The kinetic energy of triplet KAs from energy bounds alone

KAs has a bond of 3.15 Å, with z pointing from K to As. Ĥ is the Coulomb Hamiltonian of 6 electrons (46 more are frozen) in 9 orbitals: 12σ² 13σ² 6π² of Hartree–Fock (ROHF) in def2-TZVP, and the 5 virtual combinations with the largest summed exchange integrals with them. Its rounded integrals define a finite-basis problem, not the continuum one. Energies are in mEh, with totals counted from E(ROHF) = −2833.352 Eh. The spin-averaged Fock levels are 12σ −594 (91% on As), 13σ −208 (91% on As), 6π −68 (98% on As), 7π 853, 14σ 854 and 2δ 880. Percentages are uncertified weights of orbitals on atoms and, below, of vectors in excitations i → a of the ROHF determinant (only the largest are listed).

ψ is the lowest of 852 ³A₂ states (in C₂v), and A is the kinetic energy, ½Σp² over the 6 active electrons (in Eh). Operators are projected on these states. Enclose ⟨A⟩ in ψ from the concavity of the lowest energy of Ĥ + λA, using a sharp floor under the second level and these trial states, found anew at each λ in fixed orbitals: configuration interaction truncated by excitation rank. Bounds are rounded outwards. Widths are taken from the printed bounds; other table entries, intermediate steps and diagnostics use unrounded values.

As exceptions, the worked example's bounds on ⟨A⟩, its δ, each λ* and ratios quoted in the text come from the printed numbers. The Ritz bound U is rounded up, and Temple's L down.

Shell by shell, ROHF gives 2×2.352 (12σ) + 2×1.404 (13σ) + 2×1.446 (6π) ≈ 10.4. A's spectrum lies between A₋ = 9.22 and A₊ = 18.68. With ψ as a trial state, the lowest ³A₂ level of Ĥ + λ(A − 10.41) obeys E₀(λ) ≤ E₀(0) + λ(⟨A⟩ − 10.41). So ⟨A⟩ is enclosed by a Ritz bound U ≥ E₀(0) and Temple's L = E − σ²/(β − E) ≤ E₀(±λ), where E and σ are a trial state's mean energy and spread. β is the second level (at λ = 0, 54% 13σ → 14σ) rounded down, and is proved by an untimed Cholesky factorization after lifting the lowest state. λ is in mEh per Eh.

CISDT (398 functions) has U = −50.16. At λ = 50, L = −48.518 − 27.900²/(722 + 48.518) ≈ −49.53, so ⟨A⟩ ≥ 10.41 + (−49.53 + 50.16)/50 ≈ 10.422. At λ = −50, L = −53.824 − 31.753²/(554 + 53.824) ≈ −55.49, so ⟨A⟩ ≤ 10.41 + (−50.16 + 55.49)/50 ≈ 10.517.
λ | E | σ | β | L | ⟨A⟩
−200 | −83.69 | 39.3 | 286 | −87.88 | ≤ 10.599
−100 | −60.07 | 34.0 | 467 | −62.26 | ≤ 10.531
−50 | −53.82 | 31.8 | 554 | −55.49 | ≤ 10.517
−20 | −51.36 | 30.5 | 605 | −52.78 | ≤ 10.541
−10 | −50.72 | 30.1 | 622 | −52.07 | ≤ 10.601
0 | −50.16 | 29.7 | 638 | −51.45 | –
10 | −49.69 | 29.4 | 655 | −50.91 | ≥ 10.335
20 | −49.29 | 29.0 | 672 | −50.46 | ≥ 10.395
50 | −48.52 | 27.9 | 722 | −49.53 | ≥ 10.422
100 | −48.49 | 26.2 | 804 | −49.30 | ≥ 10.418
200 | −52.09 | 23.3 | 964 | −52.63 | ≥ 10.397

Summed over excited states, the uncertified curvature −E₀″(0) is χ = 2×0.445²/874 (39% 13σ → 14σ) + 2×0.266²/921 (39% 13σ → 2δ) + 2×0.271²/1793 (25% 13σ 6π → 7π 2δ) + 2×0.145²/1795 (21% 12σ 6π → 7π 2δ) + … ≈ 0.000809. If the uncertainty δ = U − L(0) = 1.29 and χ stayed constant, ±λ would give a width of 2δ/λ + χλ, which is least, 0.091, at λ* = √(2.58/0.000809) ≈ 56. Of the actual 0.095, rounding aside, about 45% comes from the errors of L, 43% from curvature and the rest from the error of U. Upper bounds E cannot replace L: doing so at λ = ±1 would claim [10.46108, 10.46189], and miss the true 10.46258.

For each trial space, trying round λ in a range set by λ*, the excitation gap and A's spread, and with the width in units of 0.0571, the distance from ROHF's 10.4055 to the uncertified true 10.4626:
trial | dimension | ms each | δ | λ* | best λ tried | lower | upper | width
ROHF | 1 | <0.1 | 130 | 570 | 500, −200 | 10.1 | 12.1 | 35
CIS | 15 | 0.2 | 100 | 500 | 1000, −200 | 10.2 | 11.5 | 23
CISD | 108 | 0.5 | 4.8 | 110 | ±100 | 10.39 | 10.59 | 3.5
CISDT | 398 | 6 | 1.3 | 56 | ±50 | 10.422 | 10.517 | 1.7
CISDTQ | 720 | 28 | 0.018 | 6.7 | ±5 | 10.457 | 10.469 | 0.21
CISDTQ5 | 840 | 45 | 0.0012 | 1.7 | ±2 | 10.4611 | 10.4641 | 0.053

From CISDT to CISDTQ5, δ shrinks 1100-fold and the width 32-fold. The ROHF value, 10.40545, is first excluded by CISDT, and CISDTQ5 proves that correlation in this space raises ⟨A⟩ by 0.0556 to 0.0587 Eh. Of the uncertified shift, 0.0571, changes of occupation (chiefly 12σ −0.023, 13σ −0.020, 7π +0.019, 14σ +0.010 and 2δ +0.017) supply 0.0558. The other 0.0013 is off-diagonal, A_pq times the density matrix, with its largest terms from 6π–7π (4×0.315×0.000950 ≈ 0.0012), 13σ–14σ (2×0.259×0.00132 ≈ 0.00068) and 12σ–13σ (2×0.130×(−0.00217) ≈ −0.00056).

Varying K–As, with new orbitals but λ kept near its best value above, CISDTQ5 gives:
K–As | ROHF value | β − U | δ | λ | lower | upper
2.70 Å | 10.981 | 697 | 0.0012 | ±2 | 11.0288 | 11.0312
3.15 Å | 10.405 | 688 | 0.0012 | ±2 | 10.4611 | 10.4641
3.70 Å | 10.147 | 674 | 0.0011 | ±1 | 10.2090 | 10.2129
4.30 Å | 10.053 | 660 | 0.0011 | ±1 | 10.1194 | 10.1237
5.00 Å | 10.023 | 659 | 0.0010 | ±1 | 10.0905 | 10.0948

So ⟨A⟩ falls at each step from 2.70 Å to 5.00 Å.